A one-dimensional cluster ABCD with contact forces

The real line holds one particle A of mass 4, one particle B of mass 4, one particle C of mass 1 and one particle D of mass 2. H = Σpᵢ²/2mᵢ + Σgᵢⱼδ(xᵢ − xⱼ) over six pairs (ħ = 1), where g(AB) = −2, g(AC) = −3, g(AD) = −3, g(BC) = 1, g(BD) = −1 and g(CD) = 2. Is ABCD stable, and where is the bottom E of its spectrum?

Decimal bounds, including those on the margin of stability, are rounded outwards (lower ones down, upper ones up). Percentages come from the printed bounds.

A pair of reduced mass μ has the cusp exp(−κ|x|), with κ = −μg: κ(AB) = 2 × 2 = 4, κ(AC) = 3 × 4/5 = 12/5, κ(AD) = 3 × 4/3 = 4, κ(BC) = −1 × 4/5 = −4/5, κ(BD) = 1 × 4/3 = 4/3 and κ(CD) = −2 × 2/3 = −4/3. So AB is bound at −½ × 4 × 2 = −4, AC is bound at −½ × 12/5 × 3 = −18/5, AD is bound at −½ × 4 × 3 = −6 and BD is bound at −½ × 4/3 × 1 = −2/3.

Hall–Post: the internal kinetic energy is the sum of the pairs' relative ones with weights (mᵢ + mⱼ)/11, and each weight divides that pair's energy. Dropping the BC and CD repulsion leaves E ≥ −4/(8/11) − (18/5)/(5/11) − 6/(6/11) − (2/3)/(6/11) = −11539/450 ≥ −25.6423.

Barta: E is at least the least Hψ/ψ of any positive ψ. The product ψ of the six cusps cancels every δ, and decays in each gap at the rate a = Σκ of the pairs spanning it. With vᵢ = −∂ᵢ ln ψ/mᵢ, the twelve orderings up to reflection have
ordering | a | v | Hψ/ψ = −Σ½mv² | probability
ABCD | 52/5, 104/15, 4 | −13/5, 13/15, 44/15, 2 | −5248/225 | 0.0049
ABDC | 52/5, 104/15, 4/15 | −13/5, 13/15, 10/3, 4/15 | −5888/225 | 0.0737
ACBD | 52/5, 88/15, 4 | −13/5, 68/15, 7/15, 2 | −6352/225 | 0.0058
ACDB | 52/5, 88/15, 68/15 | −13/5, 68/15, 2/3, 17/15 | −6032/225 | 0.0051
ADBC | 52/5, 32/5, 4/15 | −13/5, 2, 23/15, 4/15 | −5008/225 | 0.0798
ADCB | 52/5, 32/5, 68/15 | −13/5, 2, 28/15, 17/15 | −4912/225 | 0.0047
BACD | 68/15, 104/15, 4 | −17/15, −3/5, 44/15, 2 | −2608/225 | 0.0113
BADC | 68/15, 104/15, 4/15 | −17/15, −3/5, 10/3, 4/15 | −3248/225 | 0.1690
BCAD | 68/15, 32/5, 4 | −17/15, −28/15, 3/5, 2 | −2032/225 | 0.0122
BDAC | 68/15, 88/15, 4/15 | −17/15, −2/3, 7/5, 4/15 | −1568/225 | 0.1997
CABD | 4/15, 88/15, 4 | −4/15, −7/5, 7/15, 2 | −1888/225 | 0.2263
CBAD | 4/15, 32/5, 4 | −4/15, −23/15, 3/5, 2 | −2128/225 | 0.2075
The least value, in ACBD, proves E ≥ −6352/225 ≥ −28.2312. The probabilities go as 1/Πa, and averaging with their unrounded values gives E ≤ −12.1557.

The v need not be a gradient. Squaring ∂ᵢ + mᵢvᵢ proves E ≥ −max Σ½mv² whenever the separation speeds of two neighbours, before and after their exchange, add up to at least −2g: 4 for AB, 6 for AC, 6 for AD, −2 for BC, 2 for BD and −4 for CD. The optimum rounds to this, with v reversed and negated in mirror images.
ordering | v | Σ½mv²
ABCD | −1.94, 0.66, 2.89, 1.09 | 13.76255
ABDC | −1.88, 0.6, 2.44, 0.24 | 13.7712
ACBD | −1.45, 4.14, −0.09, 1.02 | 13.8314
ACDB | −1.47, 4.18, −0.31, 0.58 | 13.8269
ADBC | −2.07, 1.21, 1.37, 0.39 | 13.86375
ADCB | −2.06, 1.41, 1.9, 0.88 | 13.8291
BACD | −1.57, −0.17, 3.3, 1.85 | 13.8551
BADC | −1.56, −0.04, 2.98, 0.43 | 13.84325
BCAD | −1.22, −2.2, 0.33, 2.86 | 13.7942
BDAC | −1.5, −1.32, 1.66, 2.01 | 13.77365
CABD | −1.91, −1.5, 0.72, 2.54 | 13.81245
CBAD | −0.54, −1.56, 0.22, 2.94 | 13.7534
In CBAD, for instance, CB has −1.02 − 0.98 = −2 with BCAD, BA has 1.78 + 2.22 = 4 with CABD and AD has 2.72 + 3.28 = 6 with CBDA. Hence E ≥ −13.86375.

For an upper bound, let the rate in a gap depend freely on the two groups that it separates: a = 8.7 for A–BCD, 5.5 for B–ACD, 0.57 for C–ABD, 5.1 for D–ABC, 6.3 for AB–CD, 7.4 for AC–BD and 6.4 for AD–BC.
ordering | probability | v | Σ½mv² | contacts Σga
ABCD | 0.0127 | −2.175, 0.6, 1.2, 2.55 | 17.40 | −17.4 + 6.3 + 10.2 = −0.9
ABDC | 0.1137 | −2.175, 0.6, 2.865, 0.57 | 18.55 | −17.4 − 6.3 + 1.14 = −22.56
ACBD | 0.0108 | −2.175, 1.3, 0.575, 2.55 | 17.47 | −26.1 + 7.4 − 5.1 = −23.8
ACDB | 0.0100 | −2.175, 1.3, 0.95, 1.375 | 14.99 | −26.1 + 14.8 − 5.5 = −16.8
ADBC | 0.1120 | −2.175, 1.15, 1.4575, 0.57 | 15.19 | −26.1 − 6.4 + 0.57 = −31.93
ADCB | 0.0116 | −2.175, 1.15, 0.9, 1.375 | 14.97 | −26.1 + 12.8 + 5.5 = −7.8
BACD | 0.0201 | −1.375, −0.2, 1.2, 2.55 | 11.08 | −11 − 18.9 + 10.2 = −19.7
BADC | 0.1799 | −1.375, −0.2, 2.865, 0.57 | 12.23 | −11 − 18.9 + 1.14 = −28.76
BCAD | 0.0198 | −1.375, −0.9, 0.325, 2.55 | 10.90 | 5.5 − 19.2 − 15.3 = −29
BDAC | 0.1532 | −1.375, −0.95, 1.7075, 0.57 | 10.68 | −5.5 − 22.2 − 1.71 = −29.41
CABD | 0.1652 | −0.57, −1.7075, 0.575, 2.55 | 13.16 | −1.71 − 14.8 − 5.1 = −21.61
CBAD | 0.1910 | −0.57, −1.4575, 0.325, 2.55 | 11.12 | 0.57 − 12.8 − 15.3 = −27.53
The unrounded entries give E ≤ −13.0267, and sums of 3, 8 and 24 such functions give −13.1647, −13.2480 and −13.2785 (1.2 s).

Against E ≤ −13.2785, relative gaps are 93% for Hall–Post, 113% for Barta and 4.0% for the unrounded v, whose bound is −13.8049 (30 ms). Dropping the BC repulsion lowers that to −14.585. Dropping the CD repulsion lowers that to −15.540. Uncertified, the optimum's multipliers (and the trial state) give probability 0.166 (0.183) to CBAD, 0.163 (0.173) to BADC and 0.142 (0.157) to CABD, the trial state's three likeliest orderings, while ⟨δ⟩ is 4.53 (4.62) for AB, 1.29 (0.84) for AC, 4.26 (4.38) for AD, 0.43 (0.55) for BC, 3.02 (3.14) for BD and 0.35 (0.49) for CD.

The same bound on the fragments gives thresholds of at least −13.0608 for C + ABD, at least −7.7056 for B + ACD, at least −6.5842 for D + ABC, −6 for AD + BC, −64/15 for AC + BD, −4 for AB + CD and at least −0.6667 for A + BCD. So ABCD is stable, by at least 0.2177, or about 1.6% of |E|.